Counting the levels of He⁺ beside an antiproton under −1/18 at R = 6

An electron in ℝ³ has H = −½Δ − 2/r_A + 1/r_B in atomic units, with A and B fixed 6 apart. How many states, not counting spin, lie below E = −1/18?

Intervals for energies are rounded outwards (lower ends down, upper ends up). The percentage comes from the printed numbers.

The united atom, of charge 1, has n < 3 there, or 1 + 4 = 5 states. Separate atoms, each shifted by the other charge over R, have 1 + 4 = 5 on A under −2/9. The classical phase space holds 15.4. None of this is a proof.

With ξ = (r_A+r_B)/6, η = (r_B−r_A)/6 and axial angular momentum ±m, 2r_Ar_B(H + 1/18) splits into
X = −∂(ξ²−1)∂ + m²/(ξ²−1) + (ξ²−1) − 6ξ and Y = −∂(1−η²)∂ + m²/(1−η²) + (1−η²) − 18η.
Its positive prefactor keeps the number of negative directions, so each pair of eigenvalues with αᵢ + βⱼ < 0 is one level under −1/18, whose united-atom name has l = j+m and n = i+l+1. On Laguerre and Legendre series X and Y are diagonal plus squares. Dropping all squares gives αᵢ ≥ 2(2i+m+1) − m²/4 − 12 and βⱼ ≥ l(l+1) − 18. Keeping the squares among the first N and L coefficients raises these floors, and setting the other coefficients to zero gives ceilings. That brackets the number of levels at each m:
N | L | m=0 | m=1 | m=2 | m≥3 | states | time
0 | 0 | 0–26 | 0–19 | 0–11 | 0–7 | 0–100 | 1 ms
2 | 3 | 3–18 | 2–7 | 1–3 | 0 | 9–38 | 4 ms
3 | 5 | 5–10 | 3–5 | 1 | 0 | 13–22 | 5 ms
4 | 7 | 6–8 | 3–4 | 1 | 0 | 14–18 | 5 ms
5 | 9 | 6–7 | 3 | 1 | 0 | 14–15 | 7 ms
6 | 12 | 6 | 3 | 1 | 0 | 14 | 10 ms

Here are the eigenvalues, each certified to a unit in its last place, and the last β with which each α has a negative sum. All of them grow with m, so the first empty m ends the list.
m = 0: α = −7.4, −3.3, 2.6, 10.6, 20.2, …; β = −12.2, −1.0, 8.6, …. −7.4 pairs up to −1.0 (1sσ, 2pσ); −3.3 pairs up to −1.0 (2sσ, 3pσ); 2.6 pairs up to −12.2 (3sσ); 10.6 pairs up to −12.2 (4sσ).
m = 1: α = −6.828, −1.172, 6.000, …; β = −5.980, 4.629, 13.756, …. −6.828 pairs up to 4.629 (2pπ, 3dπ); −1.172 pairs up to −5.980 (3pπ).
m = 2: α = −6.0, 0.9, …; β = 1.0, 11.3, …. −6.0 pairs up to 1.0 (3dδ).
m = 3: α = −5.0, …; β = 8.9, …. No sum is negative.
That makes exactly 6 + 2×(3 + 1) = 14 states.

Compared with the united atom, 3pπ, 3pσ, 3dδ, 3sσ, 3dπ and 4sσ have sunk below −1/18. The last level in is 4sσ, in [−0.062294, −0.062293], and the first out is 4pπ, in [−0.055470, −0.055469]. Phase space was 10% too high.

At R = 12, X's last terms become 4(ξ²−1) − 12ξ, and Y's 4(1−η²) − 36η.
m = 0: α = −10.6, −3.8, 6.4, 19.0, 33.7, …; β = −27.2, −10.1, 5.3, 18.8, …. −10.6 pairs up to 5.3 (1sσ to 3dσ); −3.8 pairs up to −10.1 (2sσ, 3pσ); 6.4 pairs up to −10.1 (3sσ, 4pσ); 19.0 pairs up to −27.2 (4sσ).
m = 1: α = −8.5, 0.5, 12.0, 25.7, …; β = −18.0, −1.6, 12.9, …. −8.5 pairs up to −1.6 (2pπ, 3dπ); 0.5 pairs up to −1.6 (3pπ, 4dπ); 12.0 pairs up to −18.0 (4pπ).
m = 2: α = −6.0, 4.6, 17.4, …; β = −8.2, 7.5, …. −6.0 pairs up to −8.2 (3dδ); 4.6 pairs up to −8.2 (4dδ).
m = 3: α = −3.3, 8.7, …; β = 2.2, 17.5, …. −3.3 pairs up to 2.2 (4fφ).
m = 4: α = −0.5, …; β = 13.6, …. No sum is negative.
That makes exactly 8 + 2×(5 + 2 + 1) = 24 states. From R = 6, the list gains 3dσ, 4fφ, 4dδ, 4dπ, 4pπ and 4pσ.

At R = 24, X's last terms become 16(ξ²−1) − 24ξ, and Y's 16(1−η²) − 72η.
m = 0: α = −18.3, −3.9, 14.2, 35.4, 59.0, …; β = −58.2, −31.4, −6.6, 15.8, 35.8, …. −18.3 pairs up to 15.8 (1sσ to 4fσ); −3.9 pairs up to −6.6 (2sσ to 4dσ); 14.2 pairs up to −31.4 (3sσ, 4pσ); 35.4 pairs up to −58.2 (4sσ).
m = 1: α = −12.2, 4.2, 24.0, 46.5, …; β = −44.1, −18.3, 5.4, 26.7, …. −12.2 pairs up to 5.4 (2pπ to 4fπ); 4.2 pairs up to −18.3 (3pπ, 4dπ); 24.0 pairs up to −44.1 (4pπ).
m = 2: α = −6.0, 12.4, 33.6, …; β = −29.6, −4.7, 18.0, …. −6.0 pairs up to −4.7 (3dδ, 4fδ); 12.4 pairs up to −29.6 (4dδ).
m = 3: α = 0.4, 20.5, …; β = −14.6, 9.5, …. 0.4 pairs up to −14.6 (4fφ).
m = 4: α = 6.9, …; β = 1.1, …. No sum is negative.
That makes exactly 10 + 2×(6 + 3 + 1) = 30 states. From R = 6, the list gains 3dσ, 4fφ, 4fδ, 4fπ, 4fσ, 4dδ, 4dπ, 4dσ, 4pπ and 4pσ.